²¹⁶Pb in the g9/2–i11/2–j15/2 shell model with pairing and quadrupole forces

²¹⁶Pb is modelled as eight neutrons outside an inert ²⁰⁸Pb core, in the finite basis of the orbits 1g9/2, 0i11/2 and 0j15/2 at ε = 0, 0.8 and 1.4 MeV. They interact only through pairing of time-reversed states, with G = 0.1 MeV (so that a J = 0 pair in one orbit gains (j + ½)G), and the force −0.005 MeV·(r₁r₂/b²)² P₂(cos θ₁₂) between distinct nucleons, for oscillator orbitals of length b. Bound the ground-state energy E, the lowest of 1,946,180 levels.

Bounds are rounded outwards (lower ones down, upper ones up). Gaps come from the printed numbers, and each set of other percentages is rounded to sum to 100%, counting any unlisted rest.

Diagonal elements of the interaction V, in MeV:
g9/2–g9/2, J = 0, 2, 4, 6, 8: −0.57, −0.04, −0.001, 0.03, 0.01
g9/2–i11/2, J = 1…10: −0.07, −0.05, −0.03, −0.01, 0.01, 0.02, 0.04, 0.03, 0.01, −0.04
g9/2–j15/2, J = 3…12: −0.07, −0.05, −0.02, −0.0002, 0.02, 0.04, 0.04, 0.03, 0.003, −0.05
i11/2–i11/2, J = 0, 2, 4, 6, 8, 10: −0.67, −0.05, −0.02, 0.02, 0.04, 0.004
i11/2–j15/2, J = 2…13: −0.07, −0.06, −0.04, −0.02, −0.003, 0.02, 0.03, 0.04, 0.04, 0.03, −0.003, −0.05
j15/2–j15/2, J = 0, 2, 4, 6, 8, 10, 12, 14: −0.89, −0.08, −0.05, −0.02, 0.02, 0.04, 0.04, −0.01
Between J = 0 pairs in g9/2, i11/2, j15/2, V ≈ [−0.57, −0.55, −0.63; −0.55, −0.67, −0.69; −0.63, −0.69, −0.89].

Average over all determinants of (g9/2)⁸. Pair counts times means of the unrounded V are 28·(−0.0035) for g9/2–g9/2. With Σε = 0, this centroid gives E ≤ −0.09.

H is the sum over 28 pairs of V + (ε₁ + ε₂)/7, whose lowest eigenvalues are at least −1.751 (J = 0⁺), −0.045 (J = 2⁺), −0.002 (J = 4⁺) and 0.012 (J = 8⁺). So E ≥ 28·(−1.751) ≥ −49.03. By Yang's bound one pair state holds at most 8·32/(2·38) = 64/19 pairs, so filling the multiplets gives E ≥ (64/19)·(−1.751) + (320/19)·(−0.045) + (148/19)·(−0.002) ≥ −6.68.

Minimizing ⟨H⟩ over two-body density matrices that obey necessary conditions gives a lower bound. Coupled to good angular momentum, the matrix has 91 entries. D, Q and G require ⟨O†O⟩ ≥ 0 for O = aa, a†a† and a†a, and T1 and T2 require ⟨O†O + OO†⟩ ≥ 0 for a†a†a† and a†a†a, in blocks labelled by the rank and parity of O. Where a row's optimum clearly violates a block not yet imposed, one is named.
conditions | blocks, largest size | E ≥ | gap | violated eigenvalue | time
D | 25, 4 | −49.014 | 2295% | G(1⁺): −1.6 | 20 ms
DQ | 50, 4 | −49.014 | 2295% | G(1⁺): −1.6 | 60 ms
DG | 53, 5 | −2.262 | 6.3% | Q(6⁺): −0.066 | 70 ms
DQG | 78, 5 | −2.249 | 5.7% | T2(3/2⁺): −0.31 | 0.1 s
+T1 | 117, 24 | −2.235 | 5.0% | T2(3/2⁺): −0.14 | 0.5 s
+T2 | 160, 73 | −2.153 | 0.98% | – | 8 s
From above, Hartree–Fock (0.3 s) gives −0.233, seniority 0 (15 states, 10 ms) gives −2.123 and diagonalization in the better parity sector (973,142 states, 79 s) gives −2.133. So −2.153 ≤ E ≤ −2.133 MeV, with the lower bound from the +T2 row, whose own certificate isn't printed. Gaps to that upper bound are shares of 2.043 MeV, the trial state's gain below the centroid.

In the trial state, the DQG certificate's squares make up its gap of 0.116 MeV (D 54%, Q 29%, G 17%). Of its 28 G blocks, these matter most. Listed, from unrounded values, are the lowest eigenvalue at the DQ optimum, the MeV lost if the block is dropped, its squares' value in the trial state, and the main transitions in its leading square.
block | eigenvalue | loss | value | transitions
(7⁺) | −1.60 | 0.025 | 0.004 | 65% j15/2→j15/2, 28% g9/2→g9/2, 6% i11/2→i11/2
(5⁺) | −1.60 | 0.0094 | 0.001 | 87% j15/2→j15/2, 7% g9/2→g9/2, 5% i11/2→i11/2
(3⁺) | −1.60 | 0.0062 | 0.001 | 54% j15/2→j15/2, 42% i11/2→i11/2
(4⁺) | −1.41 | 0.0059 | 0.003 | 89% i11/2→g9/2, 11% g9/2→i11/2

The orbits' occupations (uncertified), and the number of pairs in the fullest J = 0 state, with I the total spin:
optimum | g9/2 | i11/2 | j15/2 | pairs | ⟨I²⟩
DQ | 2.67 | 2.49 | 2.84 | 28.00 | −2017.1
DQG | 5.59 | 1.59 | 0.82 | 2.73 | 0.0
+T1 | 5.66 | 1.54 | 0.80 | 2.70 | 0.0
+T2 | 5.72 | 1.48 | 0.80 | 2.67 | 0.1
Hartree–Fock | 8.00 | <0.001 | 0 | 0.80 | 9.0
seniority 0 | 5.74 | 1.47 | 0.79 | 2.67 | 0
diagonalization | 5.73 | 1.48 | 0.80 | 2.67 | 0

With ⟨H⟩ ≤ −2.13 added, the last rung proves that the lowest state has, on average, 5.30 to 6.13 nucleons in g9/2, 1.15 to 1.83 in i11/2 and 0.58 to 1.05 in j15/2. So g9/2 holds at least 1.87 fewer than the 8 of simple filling.